Two-electron density-matrix bounds for singlet TaN, (10e, 10o)

The bond length is set to 1.69 Å. H is the Coulomb Hamiltonian of 10 electrons in the 10 natural orbitals of a ¹A₁ CASSCF/def2-SVP (core potential on Ta) solution, with 5 inner orbitals (3 a₁, 1 b₁, 1 b₂) kept full. This finite model is defined by its integrals in double precision, and its lower bounds say nothing about the continuum.

Orbitals (C2v labels; main atomic weights):
1 (a₁): N 2sσ
2 (a₁): σ; N 2p 64%, Ta 5d 23%
3 (b₁), 4 (b₂): π; N 2p 57%, Ta 5d 42%
5 (a₁): σ on Ta; Ta 6s 73%, Ta 5d 25%
6 (a₁), 7 (a₂): Ta 5dδ
8 (b₁), 9 (b₂): π*; Ta 5d 55%, N 2p 42%
10 (a₁): σ*; Ta 5d 38%, N 2p 33%, non-valence 11%

The determinant Φ with occupations |2222200000⟩ lies at −110.6442 hartree. E is H's lowest singlet eigenvalue, in millihartree (mEh) from there, and −E will be called the correlation energy. How closely does each positivity condition bound E, and what does it forbid?

Energy bounds are rounded outwards (lower ones down, upper ones up). The gaps and percentages that follow come from the printed numbers, and are rounded down where marked ≥.

⟨H⟩ is linear in the one- and two-electron density matrices (the moments), so its minimum under conditions that every state obeys is a lower bound, here certified in interval arithmetic. The minimizing moments are called the optimum. With annihilators a, occupations n = a†a and their total N, ⟨B†B⟩ ≥ 0 for any linear combination B of monomials aa (D), a†a† (Q) or a†a (G). For aaa (T1) or a†aa (T2), the three-electron terms cancel in ⟨B†B + BB†⟩ ≥ 0. The moments are spin-invariant, and obey the sum rules ⟨X(N − 10)⟩ = ⟨XS_z⟩ = 0 for X = 1 or a†a. So the 10 electrons form 15 singlet and 30 triplet pairs, as do the 10 holes. The 755 distinct moments fill blocks of these sizes.
operators | A₁ | A₂ | B₁ | B₂
D, Q, spin 0 | 22 | 9 | 12 | 12
D, Q, spin 1 | 12 | 9 | 12 | 12
G, spin 0 | 34 | 18 | 24 | 24
G, spin 1 | 34 | 18 | 24 | 24
T1, spin 1/2 | 93 | 73 | 82 | 82
T1, spin 3/2 | 24 | 32 | 32 | 32
T2, spin 1/2 | 284 | 220 | 248 | 248
T2, spin 3/2 | 117 | 105 | 114 | 114

H couples Φ by V = 32 mEh to a function with occupations |2222020000⟩ that lies Δ = 120 above it, so those two alone reach about Δ/2 − √(V² + Δ²/4) = −8.0. Full CI (4,984 ¹A₁ functions) gives a state Ψ with the leading weights |2222200000⟩ 0.818, |2222020000⟩ 0.040, |2222002000⟩ 0.040, |2211200110⟩ 0.016, |2112200101⟩ 0.013, |2121200011⟩ 0.013 and occupations 1.994, 1.942, 1.926, 1.926, 1.817, 0.093, 0.093, 0.075, 0.075, 0.059. Ψ proves E ≤ −175.934 and is numerically exact, so a lower bound's gap to that is its own slack. Among cheaper upper bounds, CISD (102 functions) gives −151, CISDT (530 functions) gives −152 and CISDTQ (1,712 functions) gives −173.5.

In the ladder, Pauli caps each spin orbital at one electron. An eigenvalue is the least value of a condition's mean square over B with coefficients of norm 1, and the last column has those below −10⁻⁵ of the next two conditions, at each optimum.
conditions | E ≥ | gap | gap over −E | seconds | eigenvalues
D | −5378 | 5202.066 | 2957% | 0.4 | Q −3.9, G −19
D+Pauli | −4496 | 4320.066 | 2456% | 0.4 | Q −1.0, G −5.5
DQ | −1838 | 1662.066 | 945% | 0.5 | G −3.2, T1 −0.50
DG | −221.4 | 45.466 | 26% | 0.7 | Q −0.11, T1 −0.097
DQG | −197.2 | 21.266 | 12% | 0.8 | T1 −0.020, T2 −0.034
DQG+T1 | −188.15 | 12.216 | 6.9% | 1.9 | T2 −0.011
DQG+T2 | −177.849 | 1.915 | 1.1% | 18 | –
DQG+T1+T2 | −177.849 | 1.915 | 1.1% | 18 | –

D alone lets orbital 1 [N 2sσ] hold 3.94 electrons, and Pauli closes 17% of the D gap.

The D+Pauli optimum violates Q, for example on orbitals 1 [N 2sσ], 2 [σ] and 10 [σ*]. Take B₁ = a†₁↑a†₂↓ and B₂ = a†₁↑a†₁₀↓.
rounded mean of | Ψ | D+Pauli
B₁†B₁ = (1−n₁↑)(1−n₂↓) = 1 − n₁↑ − n₂↓ + n₁↑n₂↓ | 0.000 | 0.161
B₂†B₂ = (1−n₁↑)(1−n₁₀↓) = 1 − n₁↑ − n₁₀↓ + n₁↑n₁₀↓ | 0.002 | 0.125
B₁†B₂ = −(1 − n₁↑)a†₁₀↓a₂↓ | 0.000 | 0.771
In the last column the cross term's size exceeds the Cauchy–Schwarz limit √(0.161×0.125) = 0.142. For B = B₁ − B₂, ⟨B†B⟩ = 0.161 + 0.125 − 2×0.771 = −1.256, against 0.002 in Ψ. In all, Q closes 62% of the D+Pauli gap. Imposing this 2×2 block alone gives E ≥ −4450, or 1.7% of the gain from Q. All of Q on these 3 orbitals gives E ≥ −4290, or 7.8% of that gain.

The DQ optimum violates G, for example on orbitals 3, 4 [π] and 6, 7 [Ta 5dδ]. Take B₁ = a†₃↑a₇↓ and B₂ = a†₄↑a₆↓.
rounded mean of | Ψ | DQ
B₁†B₁ = (1−n₃↑)n₇↓ = n₇↓ − n₃↑n₇↓ | 0.002 | 0.019
B₂†B₂ = (1−n₄↑)n₆↓ = n₆↓ − n₄↑n₆↓ | 0.002 | 0.019
B₁†B₂ = a†₇↓a₃↑a†₄↑a₆↓ = −a†₄↑a†₇↓a₆↓a₃↑ | 0.000 | 0.479
In the last column the cross term's size exceeds the Cauchy–Schwarz limit √(0.019×0.019) = 0.019. For B = B₁ − B₂, ⟨B†B⟩ = 0.019 + 0.019 − 2×0.479 = −0.920, against 0.004 in Ψ. In all, G closes 99% of the DQ gap. Imposing this 2×2 block alone gives E ≥ −1829, or 0.5% of the gain from G. All of G on these 4 orbitals gives E ≥ −1805, or 2.0% of that gain.

The DG optimum violates Q, for example on orbitals 4 [π] and 9 [π*]. Take B₁ = a†₉↑a†₉↓ and B₂ = a†₄↑a†₄↓.
rounded mean of | Ψ | DG
B₁†B₁ = (1−n₉↑)(1−n₉↓) = 1 − n₉↑ − n₉↓ + n₉↑n₉↓ | 0.943 | 0.942
B₂†B₂ = (1−n₄↑)(1−n₄↓) = 1 − n₄↑ − n₄↓ + n₄↑n₄↓ | 0.017 | 0.011
B₁†B₂ = a₉↓a₉↑a†₄↑a†₄↓ = a†₄↑a†₄↓a₉↓a₉↑ | −0.121 | −0.143
In the last column the cross term's size exceeds the Cauchy–Schwarz limit √(0.942×0.011) = 0.102. For B = B₁ + 5B₂, ⟨B†B⟩ = 0.942 + 25×0.011 − 10×0.143 = −0.213, against 0.158 in Ψ. In all, Q closes 53% of the DG gap. Imposing this 2×2 block alone gains next to nothing. All of Q on these 2 orbitals gives E ≥ −221.2, or 0.8% of the gain from Q.

The DQG optimum violates T1, for example on orbitals 5 [σ on Ta] and 6, 7 [Ta 5dδ]. For B = a₇↓a₆↑a₅↑ (braces are anticommutators), {B†, B} = n₅↑n₆↑n₇↓ + (1−n₅↑)(1−n₆↑)(1−n₇↓) = 1 − n₅↑ − n₆↑ − n₇↓ + n₅↑n₆↑ + n₅↑n₇↓ + n₆↑n₇↓ has the mean 0.002 in Ψ, but −0.009 in that optimum. In all, T1 closes 43% of the DQG gap. Imposing this inequality alone gives E ≥ −196.9, or 3.3% of the gain from T1. All of T1 on these 3 orbitals gives E ≥ −196.2, or 11% of that gain.

The DQG optimum violates T2, for example on orbitals 3 [π], 5 [σ on Ta] and 8 [π*]. Take B₁ = a†₃↓a₈↑a₅↓ and B₂ = a†₅↑a₈↑a₃↑.
rounded mean of | Ψ | DQG
{B₁†, B₁} = (1−n₃↓)n₅↓n₈↑ + n₃↓(1−n₅↓)(1−n₈↑) = n₃↓ − n₃↓n₅↓ − n₃↓n₈↑ + n₅↓n₈↑ | 0.102 | 0.103
{B₂†, B₂} = n₃↑(1−n₅↑)n₈↑ + (1−n₃↑)n₅↑(1−n₈↑) | 0.004 | −0.001
{B₁†, B₂} = [n₈↑ + (1−n₈↑)]a†₅↑a†₅↓a₃↓a₃↑ = a†₅↑a†₅↓a₃↓a₃↑ | 0.005 | 0.018
The last column's −0.001 for B₂ is already impossible, and the cross term makes it worse. For B = B₁ − 4B₂, ⟨B†B + BB†⟩ = 0.103 − 16×0.001 − 8×0.018 = −0.057, against 0.126 in Ψ. In all, T2 closes 91% of the DQG gap. Imposing this 2×2 block alone gains next to nothing. All of T2 on these 3 orbitals gains next to nothing.

The DQG+T1 optimum violates T2, for example on orbitals 2 [σ], 5 [σ on Ta] and 10 [σ*]. Take B₁ = a†₅↓a₅↑a₂↑, B₂ = a†₅↓a₁₀↑a₂↑ and B₃ = a†₅↓a₁₀↑a₅↑.
rounded mean of | Ψ | DQG+T1
{B₁†, B₁} = n₂↑n₅↑(1−n₅↓) + (1−n₂↑)(1−n₅↑)n₅↓ = n₅↓ + n₂↑n₅↑ − n₂↑n₅↓ − n₅↑n₅↓ | 0.0022 | 0.0066
{B₂†, B₂} = n₂↑(1−n₅↓)n₁₀↑ + (1−n₂↑)n₅↓(1−n₁₀↑) | 0.0020 | 0.0053
{B₃†, B₃} = n₅↑(1−n₅↓)n₁₀↑ + (1−n₅↑)n₅↓(1−n₁₀↑) | 0.0019 | 0.0048
{B₁†, B₂} = [n₂↑(1−n₅↓) − (1−n₂↑)n₅↓]a†₅↑a₁₀↑ = (n₂↑ − n₅↓)a†₅↑a₁₀↑ | −0.0001 | −0.0032
{B₁†, B₃} = −[n₅↑(1−n₅↓) − (1−n₅↑)n₅↓]a†₂↑a₁₀↑ = −(n₅↑ − n₅↓)a†₂↑a₁₀↑ | 0.0000 | −0.0010
{B₂†, B₃} = [(1−n₅↓)n₁₀↑ − n₅↓(1−n₁₀↑)]a†₂↑a₅↑ = −(n₅↓ − n₁₀↑)a†₂↑a₅↑ | −0.0005 | −0.0048
For B = B₁ + 2B₂ + 2B₃, the last column gives ⟨B†B + BB†⟩ = 0.0066 + 4×0.0053 + 4×0.0048 − 4×0.0032 − 4×0.0010 − 8×0.0048 = −0.0082, against 0.0134 in Ψ. In all, T2 closes 84% of the DQG+T1 gap. Imposing this 3×3 block alone gains next to nothing. All of T2 on these 3 orbitals gives E ≥ −188.11, or 0.4% of the gain from T2.

The optima's moments, here and above, are uncertified. In this selection, n with no arrow counts both spins, and S is an orbital's spin.
rounded mean of | Ψ | DQG+T1+T2 | DQG+T1 | DQG | DQ
n₁ | 1.994 | 1.994 | 1.990 | 1.985 | 1.045
n₂ | 1.942 | 1.939 | 1.926 | 1.915 | 1.087
n₃, n₄ | 1.926 | 1.922 | 1.912 | 1.904 | 1.016
n₅ | 1.817 | 1.814 | 1.793 | 1.776 | 1.008
n₆, n₇ | 0.093 | 0.096 | 0.113 | 0.139 | 1.000
n₈, n₉ | 0.075 | 0.078 | 0.087 | 0.086 | 0.983
n₁₀ | 0.059 | 0.061 | 0.066 | 0.065 | 0.862
a†₆↑a†₆↓a₅↓a₅↑ | −0.200 | −0.200 | −0.208 | −0.228 | 0.000
a†₈↑a†₈↓a₃↓a₃↑ | −0.121 | −0.123 | −0.135 | −0.133 | −0.074
a†₁₀↑a†₁₀↓a₂↓a₂↑ | −0.099 | −0.101 | −0.111 | −0.106 | −0.227
S₃·S₈ | −0.024 | −0.023 | −0.025 | −0.026 | 0.129
S₂·S₁₀ | −0.022 | −0.022 | −0.024 | −0.026 | 0.082

So −177.849 ≤ E ≤ −175.934. CISD provably holds at least 151/197.2 ≥ 76.5% of the correlation energy by DQG, and 151/177.849 ≥ 84.9% by DQG+T1+T2.